A one-dimensional complex A₂BC with contact forces

The real line holds two bosons A of mass 4 and charge −1, one particle B of mass 4 and charge 1 and one particle C of mass 1 and charge 1. H = Σpᵢ²/2mᵢ + Σgᵢⱼδ(xᵢ − xⱼ) over six pairs (ħ = 1), with the charges' products g(AA) = 1, g(AB) = −1, g(AC) = −1 and g(BC) = 1. Is A₂BC stable, and where is the bottom E of its spectrum?

Decimal bounds, including those on the margin of stability, are rounded outwards (lower ones down, upper ones up). Percentages come from the printed bounds.

A pair of reduced mass μ has the cusp exp(−κ|x|), with κ = −μg: κ(AA) = −1 × 2 = −2, κ(AB) = 1 × 2 = 2, κ(AC) = 1 × 4/5 = 4/5 and κ(BC) = −1 × 4/5 = −4/5. So AB is bound at −½ × 2 × 1 = −1 and AC is bound at −½ × 4/5 × 1 = −2/5.

Hall–Post: the internal kinetic energy is the sum of the pairs' relative ones with weights (mᵢ + mⱼ)/13, and each weight divides that pair's energy. Dropping the AA and BC repulsion leaves E ≥ −2 × 1/(8/13) − 2 × (2/5)/(5/13) = −533/100 = −5.3300.

Barta: E is at least the least Hψ/ψ of any positive ψ. The product ψ of the six cusps cancels every δ, and decays in each gap at the rate a = Σκ of the pairs spanning it. With vᵢ = −∂ᵢ ln ψ/mᵢ, the six orderings up to reflection have
ordering | a | v | Hψ/ψ = −Σ½mv²
AABC | 4/5, 28/5, 4/5 | −1/5, −6/5, 6/5, 4/5 | −2/25 − 72/25 − 72/25 − 8/25 = −154/25
AACB | 4/5, 28/5, 16/5 | −1/5, −6/5, 12/5, 4/5 | −2/25 − 72/25 − 72/25 − 32/25 = −178/25
ABAC | 4/5, 0, 4/5 | −1/5, 1/5, −1/5, 4/5 | −2/25 − 2/25 − 2/25 − 8/25 = −14/25
ABCA | 4/5, 0, 4/5 | −1/5, 1/5, −4/5, 1/5 | −2/25 − 2/25 − 8/25 − 2/25 = −14/25
ACAB | 4/5, 0, 16/5 | −1/5, 4/5, −4/5, 4/5 | −2/25 − 8/25 − 32/25 − 32/25 = −74/25
BAAC | 16/5, 0, 4/5 | −4/5, 4/5, −1/5, 4/5 | −32/25 − 32/25 − 2/25 − 8/25 = −74/25
The least value, in AACB, proves E ≥ −178/25 = −7.1200. The rate between AB and AC is 0, so ψ is not normalizable and is no trial state.

The v need not be a gradient. Squaring ∂ᵢ + mᵢvᵢ proves E ≥ −max Σ½mv² whenever the separation speeds of two neighbours, before and after their exchange, add up to at least −2g: −2 for AA, 2 for AB, 2 for AC and −2 for BC. The optimum rounds to this, with v reversed and negated in mirror images.
ordering | v | Σ½mv²
AABC | 0, −0.78, 0.7, 0.27 | 2.23325
AACB | 0, −0.59, 1.73, 0.16 | 2.24385
ABAC | −0.74, −0.03, 0.49, 1.16 | 2.25
ABCA | −0.72, 0.29, −0.71, 0.62 | 2.22585
ACAB | −0.66, 0.14, −0.18, 0.81 | 2.258
BAAC | −0.64, 0.65, −0.24, 0.96 | 2.2402
In BAAC, for instance, BA has 1.29 + 0.71 = 2 with ABAC, AA has 2 × (−0.89) = −1.78 and AC has 1.2 + 0.8 = 2 with BACA. Hence E ≥ −2.258.

For an upper bound, let the rate in a gap depend freely on the two groups that it separates: a = 1.9 for A–ABC, 2.9 for B–A₂C, 0.97 for C–A₂B, 4.7 for A₂–BC and 1.3 for AB–AC.
ordering | probability, rounded to sum to 1 | v | Σ½mv² | contacts Σga
AABC | 0.0964 | −0.475, −0.7, 0.9325, 0.97 | 3.641 | 1.9 − 4.7 + 0.97 = −1.83
AACB | 0.0323 | −0.475, −0.7, 1.8, 0.725 | 4.103 | 1.9 − 4.7 + 2.9 = 0.1
ABAC | 0.3485 | −0.475, 0.15, 0.0825, 0.97 | 0.9803 | −1.9 − 1.3 − 0.97 = −4.17
ABCA | 0.1779 | −0.475, 0.15, −0.6, 0.475 | 1.128 | −1.9 + 1.3 − 1.9 = −2.5
ACAB | 0.1166 | −0.475, 0.6, −0.4, 0.725 | 2.003 | −1.9 − 1.3 − 2.9 = −6.1
BAAC | 0.2283 | −0.725, 0.4, 0.0825, 0.97 | 1.855 | −2.9 + 1.3 − 0.97 = −2.57
The unrounded entries give E ≤ −1.6866, and sums of 3, 8 and 24 such functions, with identical particles told apart and then symmetrized, give −1.7684, −1.7967 and −1.8110 (1.3 s).

Against E ≤ −1.8110, relative gaps are 194% for Hall–Post, 293% for Barta and 24% for the unrounded v, whose bound is −2.2413 (10 ms). Dropping the AA repulsion lowers that to −2.725. Dropping the BC repulsion lowers that to −2.812. Uncertified, the optimum's multipliers (and the trial state) give probability 0.223 (0.326) to ABAC, 0.257 (0.215) to BAAC and 0.104 (0.147) to ABCA, the trial state's three likeliest orderings, while ⟨δ⟩ is under 0.01 (0.44) for AA, 1.66 (1.53) for AB, 0.74 (0.70) for AC and 0.31 (0.41) for BC.

The same bound on the fragments gives thresholds of at least −1.7778 for C + A₂B, −7/5 for AB + AC, at least −1.1393 for A + ABC, at least −0.9236 for B + A₂C and 0 for A₂ + BC. So A₂BC is stable, by at least 0.0332, or about 1.8% of |E|.